From D towards DQG, one inequality at a time: triplet borylcarbene (H₂BCH), (4e, 5o)

The model geometry, chosen for the triplet, is planar Cs, with these bond lengths in Å: B–C 1.51; C–H1 1.09; B–H2 1.21; B–H3 1.20. Angles: H2–B–C 120°, H3–B–C 121°, H1–C–B 145°. Dihedral: H2–B–C–H1 0°. H is the Coulomb Hamiltonian of 4 electrons in the 5 natural orbitals of a ³A″ CASSCF/def2-SVP solution, with 5 inner orbitals (5 a′) kept full. This finite model is defined by its integrals in double precision, and its lower bounds say nothing about the continuum.

Orbitals (Cs labels; main atomic weights; outer means beyond the valence shells):
1 (a′): σ(C–H1); H1 1s 43%, C 2p 34%
2 (a′): on C; C 2p 86%, C 2s 8%
3 (a″): π(B–C); C 2p 82%, B 2p 17%
4 (a′): σ*(C–H1); H1 1s 55%, C 2p 24%
5 (a″): partly outer C p

The determinant Φ with occupations |21100⟩ and unpaired spins up lies at −64.1386 hartree. E is H's lowest triplet eigenvalue, in millihartree (mEh) from there, and −E will be called the correlation energy. Starting from the D lower bound, how much does each short violated inequality of type Q or G buy?

Energy bounds are rounded outwards (lower ones down, upper ones up). The gaps and percentages that follow come from the printed numbers.

⟨H⟩ is linear in the one- and two-electron density matrices (the moments), so its minimum under conditions that every state obeys is a lower bound, here certified in interval arithmetic. The minimizing moments are called the optimum. With annihilators a, occupations n = a†a and their total N, ⟨B†B⟩ ≥ 0 for any linear combination B of monomials aa (D), a†a† (Q) or a†a (G). With S_z = S = 1, the sum rules are ⟨X(N↑ − 3)⟩ = ⟨X(N↓ − 1)⟩ = ⟨XS₊⟩ = 0 for X = 1 or a†a.

Full CI (24 ³A″ functions) gives a state Ψ with the leading weights |21100⟩ 0.986, |01120⟩ 0.0076, |11110⟩ 0.0032, |11011⟩ 0.0024, |10120⟩ 0.00034 and occupations 1.978, 1.000, 0.998, 0.022, 0.003. Ψ proves E ≤ −22.2396 and is numerically exact, so a lower bound's gap to that is its own slack. D gives E ≥ −306.6, a gap of 1279% of the correlation energy, and DQG gives E ≥ −22.3077 (0.31%, in 0.1 s). Each step below finds a few monomials that expose a violation in the last optimum, imposes the condition on all their combinations (a small block of its matrix), and minimizes again. Progress is given as a share of the way from D to DQG. Moments are uncertified, and those of the D optimum include the occupations 1.968, 0.055, 1.910, 0.036, 0.031.

Step 1. The optimum violates G on orbitals 1 [σ(C–H1)] and 3 [π(B–C)]. For B = a†₁↑a₃↑, B†B = (1−n₁↑)n₃↑ = n₃↑ − n₁↑n₃↑ has the mean 0.009 in Ψ, but −1.434 in that optimum. Then E ≥ −280.8, up by 25.8, and 9.1% of the way.

Step 2. The optimum violates G on orbitals 1 [σ(C–H1)] and 2 [on C]. For B = a†₂↑a₁↑, B†B = n₁↑(1−n₂↑) = n₁↑ − n₁↑n₂↑ has the mean 0.001 in Ψ, but −1.478 in that optimum. Then E ≥ −111.0, up by 169.8, and 69% of the way.

Step 3. The optimum violates G on orbitals 1 [σ(C–H1)], 2 [on C] and 3 [π(B–C)]. Take B₁ = a†₂↑a₃↑ and B₂ = a†₁↑a₃↑.
rounded mean of | Ψ | after step 2
B₁†B₁ = (1−n₂↑)n₃↑ = n₃↑ − n₂↑n₃↑ | 0.001 | 0.035
B₂†B₂ = (1−n₁↑)n₃↑ = n₃↑ − n₁↑n₃↑ | 0.009 | 0.000
B₁†B₂ = −n₃↑a†₁↑a₂↑ | −0.001 | −0.794
In the last column B₂ has a mean square of about zero, which by Cauchy–Schwarz leaves no room for such a cross term. For B = B₁ + B₂, ⟨B†B⟩ = 0.035 + 0.000 − 2×0.794 = −1.553, against 0.008 in Ψ. Then E ≥ −75.7, up by 35.3, and 81% of the way.

Step 4. The optimum violates G on orbitals 1 [σ(C–H1)], 2 [on C], 3 [π(B–C)] and 5 [partly outer C p]. Take B₁ = a†₃↑a₅↑ and B₂ = a†₁↑a₂↑.
rounded mean of | Ψ | after step 3
B₁†B₁ = (1−n₃↑)n₅↑ = n₅↑ − n₃↑n₅↑ | 0.002 | 0.026
B₂†B₂ = (1−n₁↑)n₂↑ = n₂↑ − n₁↑n₂↑ | 0.009 | −0.048
B₁†B₂ = a†₅↑a₃↑a†₁↑a₂↑ = a†₁↑a†₅↑a₃↑a₂↑ | 0.000 | −0.178
The last column's −0.048 for B₂ is already impossible, and the cross term makes it worse. For B = B₁ + B₂, ⟨B†B⟩ = 0.026 − 0.048 − 2×0.178 = −0.378, against 0.011 in Ψ. Then E ≥ −70.0, up by 5.7, and 83% of the way.

Step 5. The optimum violates Q on orbital 1 [σ(C–H1)]. For B = a†₁↑a†₁↓, B†B = (1−n₁↑)(1−n₁↓) = 1 − n₁↑ − n₁↓ + n₁↑n₁↓ has the mean 0.008 in Ψ, but −0.159 in that optimum. Then E ≥ −65.8, up by 4.2, and 85% of the way.

Step 6. The optimum violates G on orbitals 1 [σ(C–H1)] and 2 [on C]. Take B₁ = a†₂↑a₁↓ and B₂ = a†₁↑a₂↓.
rounded mean of | Ψ | after step 5
B₁†B₁ = n₁↓(1−n₂↑) = n₁↓ − n₁↓n₂↑ | 0.000 | 0.031
B₂†B₂ = (1−n₁↑)n₂↓ = n₂↓ − n₁↑n₂↓ | 0.000 | −0.019
B₁†B₂ = a†₁↓a₂↑a†₁↑a₂↓ = −a†₁↑a†₁↓a₂↓a₂↑ | 0.000 | 0.221
The last column's −0.019 for B₂ is already impossible, and the cross term makes it worse. For B = B₁ − B₂, ⟨B†B⟩ = 0.031 − 0.019 − 2×0.221 = −0.430, against 0.000 in Ψ. Then E ≥ −57.8, up by 8.0, and 88% of the way.

Step 7. The optimum violates G on orbitals 1 [σ(C–H1)] and 3 [π(B–C)]. Take B₁ = a†₃↑a₁↓ and B₂ = a†₁↑a₃↓.
rounded mean of | Ψ | after step 6
B₁†B₁ = n₁↓(1−n₃↑) = n₁↓ − n₁↓n₃↑ | 0.001 | −0.010
B₂†B₂ = (1−n₁↑)n₃↓ = n₃↓ − n₁↑n₃↓ | 0.000 | −0.025
B₁†B₂ = a†₁↓a₃↑a†₁↑a₃↓ = −a†₁↑a†₁↓a₃↓a₃↑ | 0.000 | 0.121
The last column's −0.025 for B₂ is already impossible, and the cross term makes it worse. For B = B₁ − B₂, ⟨B†B⟩ = −0.010 − 0.025 − 2×0.121 = −0.277, against 0.001 in Ψ. Then E ≥ −51.2, up by 6.6, and 90% of the way.

Step 8. The optimum violates Q on orbitals 1 [σ(C–H1)], 2 [on C] and 4 [σ*(C–H1)]. Take B₁ = a†₁↑a†₂↑ and B₂ = a†₁↑a†₄↑.
rounded mean of | Ψ | after step 7
B₁†B₁ = (1−n₁↑)(1−n₂↑) = 1 − n₁↑ − n₂↑ + n₁↑n₂↑ | 0.000 | 0.012
B₂†B₂ = (1−n₁↑)(1−n₄↑) = 1 − n₁↑ − n₄↑ + n₁↑n₄↑ | 0.000 | −0.008
B₁†B₂ = −(1 − n₁↑)a†₄↑a₂↑ | 0.000 | −0.099
The last column's −0.008 for B₂ is already impossible, and the cross term makes it worse. For B = B₁ + B₂, ⟨B†B⟩ = 0.012 − 0.008 − 2×0.099 = −0.194, against 0.000 in Ψ. Then E ≥ −49.4, up by 1.8, and 90% of the way.

Step 9. The optimum violates G on orbitals 1 [σ(C–H1)], 2 [on C] and 4 [σ*(C–H1)]. Take B₁ = a†₁↑a₄↓ and B₂ = a†₂↑a₁↓.
rounded mean of | Ψ | after step 8
B₁†B₁ = (1−n₁↑)n₄↓ = n₄↓ − n₁↑n₄↓ | 0.008 | 0.015
B₂†B₂ = n₁↓(1−n₂↑) = n₁↓ − n₁↓n₂↑ | 0.000 | 0.012
B₁†B₂ = a†₄↓a₁↑a†₂↑a₁↓ = −a†₂↑a†₄↓a₁↓a₁↑ | 0.000 | 0.123
In the last column the cross term's size exceeds the Cauchy–Schwarz limit √(0.015×0.012) = 0.013. For B = B₁ − B₂, ⟨B†B⟩ = 0.015 + 0.012 − 2×0.123 = −0.219, against 0.008 in Ψ. Then E ≥ −47.5, up by 1.9, and 91% of the way.

Step 10. The optimum violates G on orbitals 1 [σ(C–H1)], 2 [on C] and 3 [π(B–C)]. Take B₁ = a†₂↑a₃↓ and B₂ = a†₃↑a₁↓.
rounded mean of | Ψ | after step 9
B₁†B₁ = (1−n₂↑)n₃↓ = n₃↓ − n₂↑n₃↓ | 0.000 | 0.001
B₂†B₂ = n₁↓(1−n₃↑) = n₁↓ − n₁↓n₃↑ | 0.001 | 0.000
B₁†B₂ = a†₃↓a₂↑a†₃↑a₁↓ = a†₃↑a†₃↓a₂↑a₁↓ | 0.000 | 0.051
In the last column B₂ has a mean square of about zero, which by Cauchy–Schwarz leaves no room for such a cross term. For B = B₁ − B₂, ⟨B†B⟩ = 0.001 + 0.000 − 2×0.051 = −0.101, against 0.001 in Ψ. Then E ≥ −47.0, up by 0.5, and 91% of the way.

Some later steps, taken in the same way:
step | type | the block's lowest eigenvalue | E ≥ | of the way | gap over −E
15 | G | −0.036 | −43.6 | 93% | 96%
20 | G | −0.010 | −38.3 | 94% | 72%
30 | Q | −0.0022 | −29.2 | 98% | 31%
40 | G | −0.0025 | −28.4 | 98% | 28%

At step 10, withdrawing the block of step 1, 2, 3, 4, 5, 6, 7, 8, 9 or 10 would cost under 0.1, under 0.1, 17.6, 1.9, under 0.1, 8.2, 6.1, 2.4, 1.7 or 0.5 mEh. After step 40, the whole matrices still have an eigenvalue of −0.0028 in Q and −0.012 in G.